Weighted Anderson clusters for a spin-½ Heisenberg strip with three sites and seven squares per cell

Each cell n ∈ ℤ has spins aₙ, bₙ and cₙ of length ½ (ħ = 1), and

H = Σₙ [1.5 (aₙ·bₙ + bₙ·cₙ₊₁ + aₙ·aₙ₊₁ + cₙ·cₙ₊₁) + aₙ·cₙ + cₙ·aₙ₊₂].

Bound the ground-state energy per cell, e, by sharing each coupling among its copies in a finite cluster, equally and then optimally.

Gaps and percentage ranges come from the printed, rounded bounds, and the ranges are rounded outwards (lower ends down, upper ends up).

If the translates of K add up to H, then e is at least K's lowest level. All bounds are verified and rounded outwards. On the consecutive sites b₁, c₁, a₂, b₂, c₂, a₃ (written b₁…a₃), equal shares give

K = (3/2) (a₂·b₂ + b₁·c₂ + a₂·a₃ + c₁·c₂) + a₂·c₂ + c₁·a₃.

The sectors of K begin at −3.5944 for total spin 0 (5 multiplets), −3.088 for 1 (9), −1.140 for 2 (5) and 2 for 3 (1). The lowest is a root of 8λ³ + 28λ² − 8λ − 19. So e ≥ −3.595.

On c₁…c₃, equal shares give

K = (3/4) (a₂·b₂ + a₃·b₃ + c₁·c₂ + c₂·c₃) + (3/2) (b₂·c₃ + a₂·a₃) + (1/2) (a₂·c₂ + a₃·c₃) + c₁·a₃.

The sectors of K begin at −3.388 for total spin ½ (14 multiplets), −2.574 for 3/2 (14), −0.740 for 5/2 (6) and 2 for 7/2 (1). So e ≥ −3.388.

The lowest multiplet has ⟨a₂·b₂⟩ = −0.280 and ⟨a₃·b₃⟩ = −0.250; ⟨a₂·c₂⟩ = −0.34 and ⟨a₃·c₃⟩ = −0.20; ⟨c₁·c₂⟩ = −0.55 and ⟨c₂·c₃⟩ = −0.27. To first order, moving part of a positive coupling to a copy with a higher mean raises the level. Optimizing and rounding gives

K = 0.5 a₂·b₂ + a₃·b₃ + 1.5 b₂·c₃ − 0.25 a₂·c₂ + 1.25 a₃·c₃ + 1.5 a₂·a₃ + 0.25 c₁·c₂ + 1.25 c₂·c₃ + c₁·a₃.

The sectors of K begin at −3.260 for total spin ½, −2.934 for 3/2, −1.274 for 5/2 and 2 for 7/2. So e ≥ −3.260. This cluster's −3.257 in the table below uses the shares before rounding.

Matrix-product states of bond dimension χ give e ≤ −2.310 (χ = 2), −2.586 (χ = 4), −2.688 (χ = 8), −2.709 (χ = 16) and −2.716 (χ = 32 to 48). For 11 of the 23 clusters tried, picked by their results, the table has the lower bound with equal shares, that level's total spin, and the bound with optimized shares. A gap is the distance to −2.716 as a fraction of |e| ≈ 2.716.

cluster | spins | states | equal shares | total spin | gap | optimized | gap | time
b₁…a₃ | 6 | 64 | −3.595 | 0 | 32% | −3.595 | 32% | 0.02 s
c₁…c₃ | 7 | 128 | −3.388 | ½ | 25% | −3.257 | 20% | 0.06 s
c₁…a₄ | 8 | 256 | −3.159 | 1 | 16% | −3.077 | 13% | 0.1 s
b₁…a₄ | 9 | 512 | −2.934 | 3/2 | 8.0% | −2.912 | 7.2% | 0.2 s
a₁…a₄ | 10 | 1024 | −2.970 | 1 | 9.4% | −2.889 | 6.4% | 0.4 s
b₁…b₄ | 10 | 1024 | −2.975 | 1 | 9.5% | −2.905 | 7.0% | 0.3 s
c₁…c₄ | 10 | 1024 | −3.135 | 0 | 15% | −2.957 | 8.9% | 0.3 s
c₁…a₅ | 11 | 2048 | −3.038 | ½ | 12% | −2.881 | 6.1% | 1 s
a₁…c₄ | 12 | 4096 | −3.003 | 0 | 11% | −2.876 | 5.9% | 4 s
a₁…a₅ | 13 | 8192 | −2.933 | ½ | 8.0% | −2.838 | 4.5% | 2 s
c₁…a₆ | 14 | 16384 | −2.920 | 1 | 7.5% | −2.814 | 3.6% | 10 s

So −2.814 ≤ e ≤ −2.716. The lower bound comes from the row c₁…a₆, whose shares are listed below. Optimized, b₁…a₄ already beats the −2.920 of 14 spins with equal shares. On c₁…a₅ optimizing gains 0.157. With the rest kept equal, reweighting aₙ·bₙ, bₙ·cₙ₊₁, aₙ·aₙ₊₁ and cₙ·cₙ₊₁ alone recovers 65% of the unrounded gain; aₙ·cₙ and cₙ·aₙ₊₂ alone, 12% (separate gains need not add up).

On c₁…a₆, the rounded shares below, listed from left to right, prove e ≥ −2.814. At the optimum, some state of the lowest level gives all copies of a term one mean. The means are uncertified.

term | copies' means at equal shares | new shares | common mean at the optimum | trial state
aₙ·bₙ | −0.47, −0.36, −0.34, −0.41 | 0.16, 0.66, 0.42, 0.26 | −0.425 | −0.421
bₙ·cₙ₊₁ | −0.46, −0.47, −0.57 | 0.58, 0.75, 0.17 | −0.432 | −0.421
aₙ·cₙ | −0.30, −0.28, −0.28, −0.23 | −0.03, 0.47, 0.44, 0.12 | −0.279 | −0.283
aₙ·aₙ₊₁ | −0.35, −0.32, −0.31, −0.41 | 0.35, 0.58, 0.41, 0.16 | −0.326 | −0.311
cₙ·cₙ₊₁ | −0.50, −0.32, −0.27, −0.28 | 0.02, 0.31, 0.73, 0.44 | −0.328 | −0.311
cₙ·aₙ₊₂ | −0.31, −0.26, −0.21, −0.28 | 0.26, 0.11, 0.36, 0.27 | −0.268 | −0.237

The classical energy is −2, so fluctuations deepen it by 35.8 to 40.7%. Linear spin-wave theory gives −2.6441, above [−2.814, −2.716].

With coupling J on aₙ·cₙ and cₙ·aₙ₊₂, the cluster c₁…c₃ has these rounded best shares. The upper bounds use χ ≤ 16.

J | equal-share bound | shares of aₙ·bₙ | aₙ·cₙ | cₙ·cₙ₊₁ | e ≥ | e ≤
0.25 | −3.049 | 0.75, 0.75 | 0, 0.25 | 0.25, 1.25 | −2.903 | −2.380
0.5 | −3.129 | 0.75, 0.75 | −0.25, 0.75 | 0.25, 1.25 | −3.005 | −2.475
1.5 | −3.752 | 0.25, 1.25 | −0.25, 1.75 | 0.25, 1.25 | −3.573 | −2.988
2 | −4.185 | 0, 1.5 | 0, 2 | 0.25, 1.25 | −3.935 | −3.297